Barta's bound for the XY model on a polyhedron of 12 triangles and 8 quadrilaterals

For 16 spins 1/2, H = Σ (−SᵢˣSⱼˣ − SᵢʸSⱼʸ) over 34 bonds: the path 1–2–…–16, 1–3, 1–5, 1–7, 2–4, 2–9, 3–5, 4–10, 6–8, 6–10, 6–11, 6–13, 7–9, 8–14, 9–11, 9–15, 12–15, 12–16, 13–16, 14–16. Bound the lowest energy E with total Sᶻ = 0, and the step from E to the lowest energy with Sᶻ = 1.

Bounds are rounded outwards (lower ones down, upper ones up) unless marked “about”, and the stars' minima are rounded down. Errors and the step's range come from the printed bounds.

Every exchange element is −1/2, though the graph has odd loops, so E ≥ min Hψ/ψ for any ψ > 0 on the 12,870 configurations with 8 spins down. If a counts antiparallel bonds, ψ = 1 has Hψ/ψ = −0.5a. As a is at most 28 and averages 34×2×8×8/(16×15) = 272/15, −14 ≤ E ≤ −9.066.

Take ψ = tᵃ with t = 1.1. Exchanging an antiparallel bond's spins adds −½t^(the change in a) to the diagonal energy. The worst configuration at each a:
a | configurations | down spins of the worst | Hψ/ψ
28 | 2 | {2,5,7,8,10,11,13,15} | −½(8t⁻² + 8t⁻⁴ + 8t⁻⁶ + 4t⁻⁸) ≥ −9.229
26 | 32 | {2,4,5,7,8,11,13,15} | −½(t² + 1 + 9t⁻² + 11t⁻⁴ + 4t⁻⁶) ≥ −9.710
24 | 256 | {3,5,7,9,10,12,13,14} | −½(4 + 20t⁻²) ≥ −10.265
22 | 1208 | {1,3,6,8,10,12,13,15} | −½(14 + 8t⁻²) ≥ −10.306
20 | 3434 | {2,3,5,6,8,11,12,14} | −½(6t² + 10 + 4t⁻²) ≥ −10.283
18 | 3960 | {1,2,3,6,8,11,12,13} | −½(t⁴ + 9t² + 7 + t⁻²) ≥ −10.091
16 | 2586 | {1,3,5,6,8,11,12,13} | −½(4t⁴ + 9t² + 2 + t⁻²) ≥ −9.787
14 | 944 | {1,3,5,6,7,11,12,13} | −½(8t⁴ + 6t²) ≥ −9.487
12 | 380 | {3,4,5,6,10,11,12,13} | −½(4t⁶ + 4t⁴ + 4t²) ≥ −8.892
10 | 56 | {1,2,6…11} | −½(t⁸ + 3t⁶ + 2t⁴ + 4t²) ≥ −7.614
8 | 12 | {1…8} | −½(6t⁴ + 2t²) ≥ −5.603
So E ≥ −10.306. Raising t worsens the row a = 20, and lowering it a = 22. Numerically, those values of a hold 40% and 22% of the true state's weight.

For comparison, a star of d bonds with Sᶻ = m has its lowest level at −Δ/4 − ½√((d+1)²/4 + (Δ² − 1)m²) if |m| ≤ (d − 1)/2, where Δ = 0 is the zz coupling. Its polarized states, at Δd/4, lie higher. H is half the sum of the stars of 4 and 6 bonds around every site, with the minima −½√(2.5² − 1×0.5²) and −½√(3.5² − 1×0.5²), so E ≥ ½(−14×1.225 − 2×1.733) = −10.308.

The eigenvector certifies −9.61227 ≤ E ≤ −9.61226. Barta's and Rayleigh's bounds, each optimized, with parameters counted after symmetry and errors relative to that upper end:
  tᵃ (1 parameter): −10.292 (7.1%) and −9.497 (1.2%)
  a factor per bond (7 parameters): −10.206 (6.2%) and −9.537 (0.78%)
  + pairs at distance 2 (19 parameters, 0.3 s): −9.806 (2.0%) and −9.6079 (0.045%)
  + all pairs (25 parameters, 0.3 s): −9.761 (1.5%) and −9.6107 (0.016%)
Rayleigh's best t is about 1.132, and at its unrounded value Barta's bound is about −10.5.

With 7 spins down, such functions give [−9.667, −9.4587]. So by them alone the step lies between −9.667 + 9.6107 = −0.0563 and −9.4587 + 9.761 = 0.3023, which doesn't even show its sign. That sector's eigenvector certifies [−9.46121, −9.46120], and the two eigenvectors narrow the difference to [0.15105, 0.15107].